Solvable potentials from below for a quadratic-plus-cubic potential in four dimensions

(a) A particle in four dimensions has H = −∇² + V with V = 2r³ − r²/2 (ħ²/2m = 1). E₀ < E₁ < … are its levels among radial states. Bound the first levels from below, each by its own solvable potential, and enclose the spacing E₁ − E₀.
(b) E₀ < E₁ < … are its levels with angular momentum ℓ = 2. The rest is as in (a).

Bounds are rounded outwards (lower ones down, upper ones up). Percentages and bounds on E₁ − E₀ come from the rounded numbers as printed.

(a) Here ∇²ψ = ψ″ + 3ψ′/r, with weight r³.

By the min–max principle, V ≥ V₀ + C everywhere puts each level at least C above the matching level of V₀. The best V₀ can differ for each n.

Level n = 0. The harmonic potential V₀ = 25r²/9 has levels eₙ = (5/3)(4n + 4). Since
  V − V₀ + 21/16 = 2r³ − 59r²/18 + 21/16 = (r − 9/8)²(2r + 29/144) + (49/48)(r − 57/56)² ≥ 0
min–max gives E₀ ≥ 20/3 − 21/16 = 257/48.

Level n = 1. The harmonic potential V₀ = 4r² has levels eₙ = 2(4n + 4). Since
  V − V₀ + 27/8 = 2r³ − 9r²/2 + 27/8 = (r − 3/2)²(2r + 3/2) ≥ 0
min–max gives E₁ ≥ 16 − 27/8 = 101/8.

Level n = 2. With the same comparison to V₀ = 4r², min–max gives E₂ ≥ 24 − 27/8 = 165/8.

Upper bounds. The eigenvalues of H on any two-dimensional subspace, its Ritz values, lie above E₀ and E₁ in turn. Take φ = r² e^(−4r) and the orthogonal χ = (r − 1)φ. Matrix elements are taken as (g, Hh) = ∫(g′h′ + Vgh). Averaging over the normalized φ², ⟨rⁿ⁺¹⟩/⟨rⁿ⟩ = (n + 8)/8, so ⟨1/r²⟩ = 32/21, ⟨1/r⟩ = 8/7, ⟨r⟩ = 1, ⟨r²⟩ = 9/8, ⟨r³⟩ = 45/32, ⟨r⁴⟩ = 495/256 and ⟨r⁵⟩ = 1485/512. Then
  (φ, Hφ) = ⟨2r³ − r²/2 + 16 − 16/r + 4/r²⟩ = 45/16 − 9/16 + 16 − 128/7 + 128/21 = 509/84
  (φ, Hχ) = ⟨2r⁴ − 5r³/2 + r²/2 + 16r − 36 + 22/r − 4/r²⟩ = 495/128 − 225/64 + 9/16 + 16 − 36 + 176/7 − 128/21 = −103/2688
  (χ, Hχ) = ⟨2r⁵ − 9r⁴/2 + 3r³ + 31r²/2 − 56r + 65 − 28/r + 4/r²⟩ = 1485/256 − 4455/512 + 135/32 + 279/16 − 56 + 65 − 32 + 128/21 = 19903/10752
  ‖χ‖² = ⟨r² − 2r + 1⟩ = 9/8 − 2 + 1 = 1/8
The Ritz values solve (E − 509/84)(E − 19903/1344) = 10609/903168, so E₀ ≤ 9349/896 − √((11759/2688)² + 10609/903168) < 6.06 and E₁ ≤ 9349/896 + √((11759/2688)² + 10609/903168) < 14.82.

So 5.35 ≤ E₀ ≤ 6.06 and 12.62 ≤ E₁ ≤ 14.82, which gives 6.56 ≤ E₁ − E₀ ≤ 9.47. Numerically (not certified) the levels are 5.775, 13.759 and 22.661, so the lower bounds 5.35, 12.62 and 20.62 miss by 5.3%, 14% and 26% of the first spacing.

(b) Writing ψ = r²Yf(r), with Y a spherical harmonic, makes f a radial function in 8 dimensions, with ∇²f = f″ + 7f′/r and weight r⁷.

Level n = 0. The harmonic potential V₀ = 4r² has levels eₙ = 2(4n + 8). Since
  V − V₀ + 27/8 = 2r³ − 9r²/2 + 27/8 = (r − 3/2)²(2r + 3/2) ≥ 0
min–max gives E₀ ≥ 16 − 27/8 = 101/8.

Level n = 1. With the same comparison to V₀ = 4r², min–max gives E₁ ≥ 24 − 27/8 = 165/8.

Level n = 2. The harmonic potential V₀ = 49r²/9 has levels eₙ = (7/3)(4n + 8). Since
  V − V₀ + 39/5 = 2r³ − 107r²/18 + 39/5 = (r − 2)²(2r + 3/2) + (5/9)(r − 9/5)² ≥ 0
min–max gives E₂ ≥ 112/3 − 39/5 = 443/15.

Upper bounds. Take φ = r⁴ e^(−6r) and the orthogonal χ = (r − 4/3)φ. Averaging over the normalized φ², ⟨rⁿ⁺¹⟩/⟨rⁿ⟩ = (n + 16)/12, so ⟨1/r²⟩ = 24/35, ⟨1/r⟩ = 4/5, ⟨r⟩ = 4/3, ⟨r²⟩ = 17/9, ⟨r³⟩ = 17/6, ⟨r⁴⟩ = 323/72 and ⟨r⁵⟩ = 1615/216. Then
  (φ, Hφ) = ⟨2r³ − r²/2 + 36 − 48/r + 16/r²⟩ = 17/3 − 17/18 + 36 − 192/5 + 384/35 = 1675/126
  (φ, Hχ) = ⟨2r⁴ − 19r³/6 + 2r²/3 + 36r − 102 + 84/r − 64/(3r²)⟩ = 323/36 − 323/36 + 34/27 + 48 − 102 + 336/5 − 512/35 = −32/189
  (χ, Hχ) = ⟨2r⁵ − 35r⁴/6 + 44r³/9 + 316r²/9 − 156r + 233 − 416/(3r) + 256/(9r²)⟩ = 1615/108 − 11305/432 + 374/27 + 5372/81 − 208 + 233 − 1664/15 + 2048/105 = 22943/9072
  ‖χ‖² = ⟨r² − 8r/3 + 16/9⟩ = 17/9 − 32/9 + 16/9 = 1/9
The Ritz values solve (E − 1675/126)(E − 22943/1008) = 1024/3969, so E₀ ≤ 36343/2016 − √((3181/672)² + 1024/3969) < 13.27 and E₁ ≤ 36343/2016 + √((3181/672)² + 1024/3969) < 22.79.

So 12.62 ≤ E₀ ≤ 13.27 and 20.62 ≤ E₁ ≤ 22.79, which gives 7.35 ≤ E₁ − E₀ ≤ 10.17. Numerically (not certified) the levels are 13.139, 22.193 and 31.847, so the lower bounds 12.62, 20.62 and 29.53 miss by 5.7%, 17% and 26% of the first spacing.